A correlation in the Ising ferromagnet on a three-dimensional net with coordination 4 and 5

The infinite net has sites A, B and C in each cell (x,y,z). The bonds are A–B, A–B(0,1,0), A–C, A–C(1,0,0), A–C(0,0,−1), B–C, B–C(1,−1,0) and their translates, where a bare letter means cell 0. Each site has a spin + or −, and δᵢⱼ is 1 for equal spins and 0 otherwise. The Boltzmann weight has a factor (4/3)^δᵢⱼ for each bond. Up to a shift of the energy's zero, that is H = −ΣJσᵢσⱼ with βJ = 0.144. Bound ⟨δᵢⱼ⟩ on sites A and C(0,0,−1), averaged over the lattice's symmetries, in any periodic Gibbs state.

Bounds are rounded outwards (lower ones down, upper ones up), and the gaps between them come from the printed numbers.

Averaging over lattice symmetries and reversing all spins keeps a state Gibbs. In a Gibbs state any finite set of free sites has Boltzmann probabilities given its boundary (the Dobrushin–Lanford–Ruelle equations), but the boundary's distribution is unknown. So any quantity's average lies between its least and greatest conditional mean, and terms that average to zero by symmetry may be added to it first. The tables give these conditional means, with one boundary state for each distinct row of means, and in each ⟨X⟩ is the wanted average.

Let site 0 = A be free, with the boundary 1 = B, 2 = B(0,1,0), 3 = C, 4 = C(1,0,0), 5 = C(0,0,−1). Take X = δ₀₅, Y = (δ₀₁ + δ₀₂)/2 and V = (δ₁₃ + δ₂₄)/2. By symmetry ⟨Y⟩ = ⟨V⟩.
boundary | odds +:− | X | Y | V | X − (4/13)(Y − V) | X + (1/4)(Y − V)
+++++ | 1024:243 | 1024/1267 | 1024/1267 | 1 | 0.867 | 3853/5068
++++− | 64:27 | 27/91 | 64/91 | 1 | 459/1183 | 0.223
+++−+ | 64:27 | 64/91 | 64/91 | 1/2 | 0.641 | 0.754
+++−− | 4:3 | 3/7 | 4/7 | 1/2 | 0.407 | 0.446
++−−+ | 4:3 | 4/7 | 4/7 | 0 | 0.396 | 0.714
++−−− | 3:4 | 4/7 | 3/7 | 0 | 0.440 | 0.679
+−+++ | 64:27 | 64/91 | 1/2 | 1/2 | 0.703 | 0.703
+−++− | 4:3 | 3/7 | 1/2 | 1/2 | 0.429 | 0.429
+−+−+ | 4:3 | 4/7 | 1/2 | 1 | 0.725 | 0.446
+−−++ | 4:3 | 4/7 | 1/2 | 0 | 0.418 | 0.696
X − (4/13)(Y − V) is least at ++++−, so ⟨X⟩ ≥ 459/1183. X + (1/4)(Y − V) is greatest at +++++, so ⟨X⟩ ≤ 3853/5068.

Let sites 0 = C(0,0,−1) and 1 = A be free, with the boundary 2 = A(0,0,−1), 3 = A(−1,0,−1), 4 = B(0,0,−1), 5 = B(−1,1,−1), 6 = B, 7 = B(0,1,0), 8 = C, 9 = C(1,0,0). Take X = δ₀₁, Y = (δ₀₄ + δ₀₅ + δ₁₆ + δ₁₇)/4 and V = (δ₂₄ + δ₃₅ + δ₆₈ + δ₇₉)/4. By symmetry ⟨Y⟩ = ⟨V⟩.
boundary | odds ++:+−:−+:−− | X | Y | V | X − (2/11)(Y − V) | X + (3/17)(Y − V)
++++++++ | 65536:15552:15552:6561 | 0.6986 | 0.7857 | 1 | 0.738 | 0.6608
+++++++− | 4096:1728:972:729 | 193/301 | 0.724 | 3/4 | 0.646 | 0.637
++++++−− | 1024:768:243:324 | 4/7 | 437/674 | 1/2 | 0.544 | 0.598
+++++−++ | 4096:1728:972:729 | 193/301 | 0.637 | 3/4 | 0.662 | 0.621
+++++−+− | 1024:768:243:324 | 4/7 | 0.630 | 1 | 0.639 | 0.506
+++++−−+ | 1024:768:243:324 | 4/7 | 0.630 | 1/2 | 0.548 | 0.594
+++++−−− | 3072:4096:729:1728 | 192/385 | 0.622 | 3/4 | 0.522 | 0.476
++++−−++ | 1024:768:243:324 | 4/7 | 206/337 | 1/2 | 0.551 | 0.591
++++−−+− | 3072:4096:729:1728 | 192/385 | 0.675 | 3/4 | 0.512 | 0.485
++++−−−− | 27648:65536:6561:27648 | 0.434 | 0.731 | 1 | 0.483 | 0.387
+++−+++− | 256:108:108:81 | 337/553 | 183/316 | 1/2 | 0.595 | 0.623
+++−++−− | 64:48:27:36 | 4/7 | 51/100 | 1/4 | 0.524 | 0.617
+++−+−++ | 256:108:108:81 | 337/553 | 1/2 | 1/2 | 0.609 | 0.609
+++−+−+− | 64:48:27:36 | 4/7 | 1/2 | 3/4 | 0.617 | 0.527
+++−+−−+ | 64:48:27:36 | 4/7 | 1/2 | 1/4 | 0.526 | 0.616
+++−+−−− | 192:256:81:192 | 384/721 | 1/2 | 1/2 | 0.533 | 0.533
+++−−−++ | 64:48:27:36 | 4/7 | 49/100 | 1/4 | 0.528 | 0.614
+++−−−+− | 192:256:81:192 | 384/721 | 231/412 | 1/2 | 0.522 | 0.543
++−−+++− | 64:27:48:36 | 4/7 | 14/25 | 1/4 | 0.515 | 0.626
++−−++−− | 4:3:3:4 | 4/7 | 1/2 | 0 | 37/77 | 0.660
++−−+−+− | 4:3:3:4 | 4/7 | 1/2 | 1/2 | 0.571 | 0.571
++−−−−+− | 36:48:27:64 | 4/7 | 29/50 | 1/4 | 0.511 | 0.630
+−+++++− | 256:108:108:81 | 337/553 | 52/79 | 1/2 | 0.581 | 0.637
+−+++−+− | 64:48:27:36 | 4/7 | 57/100 | 3/4 | 0.604 | 0.540
+−+++−−+ | 64:48:27:36 | 4/7 | 57/100 | 1/4 | 0.513 | 0.628
+−++−−+− | 192:256:81:192 | 384/721 | 64/103 | 1/2 | 0.511 | 0.554
+−+−+−+− | 4:3:3:4 | 4/7 | 1/2 | 1 | 0.662 | 0.483
X − (2/11)(Y − V) is least at ++−−++−−, so ⟨X⟩ ≥ 37/77. X + (3/17)(Y − V) is greatest at ++++++++, so ⟨X⟩ ≤ 0.6608.

Using every such identity gives a linear program for the boundary states' probabilities. Each row below adds one set of free sites, which replaces any that it contains. Gaps are relative to |⟨δᵢⱼ⟩ − 1/2|, the distance from random states, which is 0.071 at the Monte Carlo estimate ⟨δᵢⱼ⟩ ≈ 0.571.
region added | unknowns | ⟨δᵢⱼ⟩ ≥ | ⟨δᵢⱼ⟩ ≤ | gap | time
each single site | 15 | 0.390 | 0.740 | 493% | 0.02 s
A, B | 32 | 0.405 | 0.724 | 449% | 0.02 s
A, C | 68 | 0.516 | 0.638 | 172% | 0.04 s
C(0,0,−1), A | 112 | 0.521 | 0.627 | 149% | 0.06 s
A, B, B(0,1,0) | 116 | 0.522 | 0.627 | 148% | 0.06 s
A, A(0,1,0), B(0,1,0) | 188 | 0.523 | 0.623 | 141% | 0.1 s
A, C, B(−1,1,0), B(0,1,0) | 288 | 0.537 | 0.614 | 108% | 0.2 s
A, B, A(0,1,0), B(0,1,0), B(0,2,0) | 452 | 0.538 | 0.612 | 104% | 0.5 s
A(1,−1,0), C(1,−1,0), A, B, B(1,0,0), C(1,0,0) | 468 | 0.545 | 0.609 | 90% | 0.5 s
A(1,−1,0), C(1,−1,0), A, B, B(1,0,0), C(1,0,0), B(0,1,0) | 844 | 0.547 | 0.605 | 82% | 4 s

In row 7, the range is [0.434, 0.699] from one region and its own symmetries alone, the same with identities between single sites and [0.535, 0.617] with those between pairs. Using translations as the only lattice symmetry gives [0.528, 0.620]. With the weight (4/3)^(δᵢⱼ) changed to w^(δᵢⱼ), row 7 gives [0.520, 0.528] at w = 11/10, [0.532, 0.561] at w = 6/5, [0.505, 0.772] at w = 5/3 and [0.294, 0.969] at w = 5/2.